Quantum bond vibrations in the dication of o-xylylene, C₈H₈²⁺

In a Su–Schrieffer–Heeger model without Coulomb terms, 6 π electrons in all, each of spin ½, move on 8 carbon atoms, bonded along 1–2–3–4, 2–8–7–6–5–3. The one-electron matrix h has −t on each of the 8 bonds, and each t is the coordinate of its own untruncated oscillator, with the potential (t − 1)²/κ and the quantum ω. In units of an unstrained bond's hopping, κ = 0.6 and ω = 0.05. Enclose the ground energy E, counted from the free oscillators' zero-point energy.

Bounds are rounded outwards (lower ones down, upper ones up), and both terms of a bond's energy are rounded so as to lower it. The tables' gaps come from the printed numbers.

At t = 1, det(x + h) = (x⁴ + 2x³ − 2x² − 3x + 1)(x⁴ − 2x³ − 2x² + 3x + 1). The occupied Hückel levels are −2.194, −1.295, −1.194, which before rounding give −9.364. A Lewis structure that doubles 1–2, 3–4, 5–6, at t = 1.6, gives E ≤ −3·2.6 = −7.8.

At any geometry the electrons' energy is at least −tr|X| − 2μ, with X = h − μ, and tr|X| ≤ tr(A + XA⁻¹X)/2 for every matrix A > 0. That is quadratic in the t's, so H lies above a set of softened harmonic oscillators. For μ = 0 and a diagonal A, each atom adds −A/2. A bond gains −ct², with c the mean of 1/A on its two atoms, and its ground energy is −c/(1 − κc) + (ω/2)(√(1 − κc) − 1).
A = 2, as in McClelland's bound, gives E ≥ −8·1 − 8(0.7143 + 0.0041) = −13.7472. Better, take A = 1.5 on the two atoms with one bond, 2 on the four atoms with two bonds and 2.4 on the two atoms with three bonds:
two bonds of type 1–3: c = 13/24, 1 − κc = 27/40, energy −0.8025 − 0.0045
three bonds of type 2–2: c = 1/2, 1 − κc = 7/10, energy −0.7143 − 0.0041
two bonds of type 2–3: c = 11/24, 1 − κc = 29/40, energy −0.6322 − 0.0038
one bond of type 3–3: c = 5/12, 1 − κc = 3/4, energy −0.5556 − 0.0034
So E ≥ −(2·1.5 + 4·2 + 2·2.4)/2 − 2·0.807 − 3·0.7184 − 2·0.636 − 1·0.559 = −13.5002.

From above, relaxing the bonds to t = 1 + κp, with p the bond order, moves the levels to −2.94, −1.77, −1.65, at an elastic cost of 1.669. From the unrounded levels, that determinant gives E ≤ −11.029, and mixing in states with one phonon and one electron–hole pair gives E ≤ −11.044 (20 ms). The unrounded levels' HOMO–LUMO gap goes from 0.899 to 1.245. The tables give upper minus lower bound relative to the upper bound's gain over Hückel, here 1.680. The choice A = |X|, with μ at the Fermi level, makes the inequality exact at one geometry. At the relaxed one its diagonal is 1.43, 2.21, 2.21, 1.43, 1.84, 1.90, 1.90, 1.84. The first two rows are worked above, and each later bound is a separate certificate with a full matrix A.
A | E ≥ | gap
a number | −13.7472 | 161%
by number of bonds | −13.5002 | 146%
|X| with every t ≈ 1.35 | −11.100 | 3.3%
|X| at the relaxed geometry | −11.087 | 2.6%
optimized (0.1 s) | −11.085 | 2.4%

At the relaxed geometry the comparison potential touches the true one and is convex, so for classical nuclei that geometry is the global minimum (to 10⁻⁶ in energy). The optimized A leaves frequencies of 0.64, 0.66, 0.66, 0.71, 0.73, 0.78, 0.79, 0.83 times ω. Against the determinant it loses 0.056, 0.83% of that in the potential's minimum and 99.17% in zero-point energy, while the phonon admixture gains 0.015. Uncertified:
bonds | Hückel p | relaxed t | mean t in the lower bound
1–2, 3–4 | 0.60 | 1.37 | 1.37
2–3 | 0.44 | 1.24 | 1.24
2–8, 3–5 | 0.58 | 1.35 | 1.35
5–6, 7–8 | 0.60 | 1.35 | 1.35
6–7 | 0.67 | 1.41 | 1.41

one change | range of relaxed t | E ≥, relaxed A | E ≥, optimized A | E ≤ | gap
ω = 0.03 | as above | −11.064 | −11.063 | −11.038 | 1.5%
ω = 0.3 | as above | −11.372 | −11.350 | −11.106 | 14%
ω = 0.5 | as above | −11.599 | −11.549 | −11.146 | 23%
ω = 1 | as above | −12.168 | −12.013 | −11.224 | 42%
κ = 0.1 | 1.04 to 1.07 | −9.6519 | −9.6516 | −9.6442 | 2.6%
κ = 0.2 | 1.09 to 1.14 | −9.940 | −9.939 | −9.924 | 2.7%
κ = 0.3 | 1.13 to 1.20 | −10.227 | −10.226 | −10.204 | 2.6%
κ = 1.2 | 1.45 to 1.85 | −12.810 | −12.806 | −12.726 | 2.4%
κ = 1.5 | 1.53 to 2.09 | unstable | −13.672 | −13.570 | 2.4%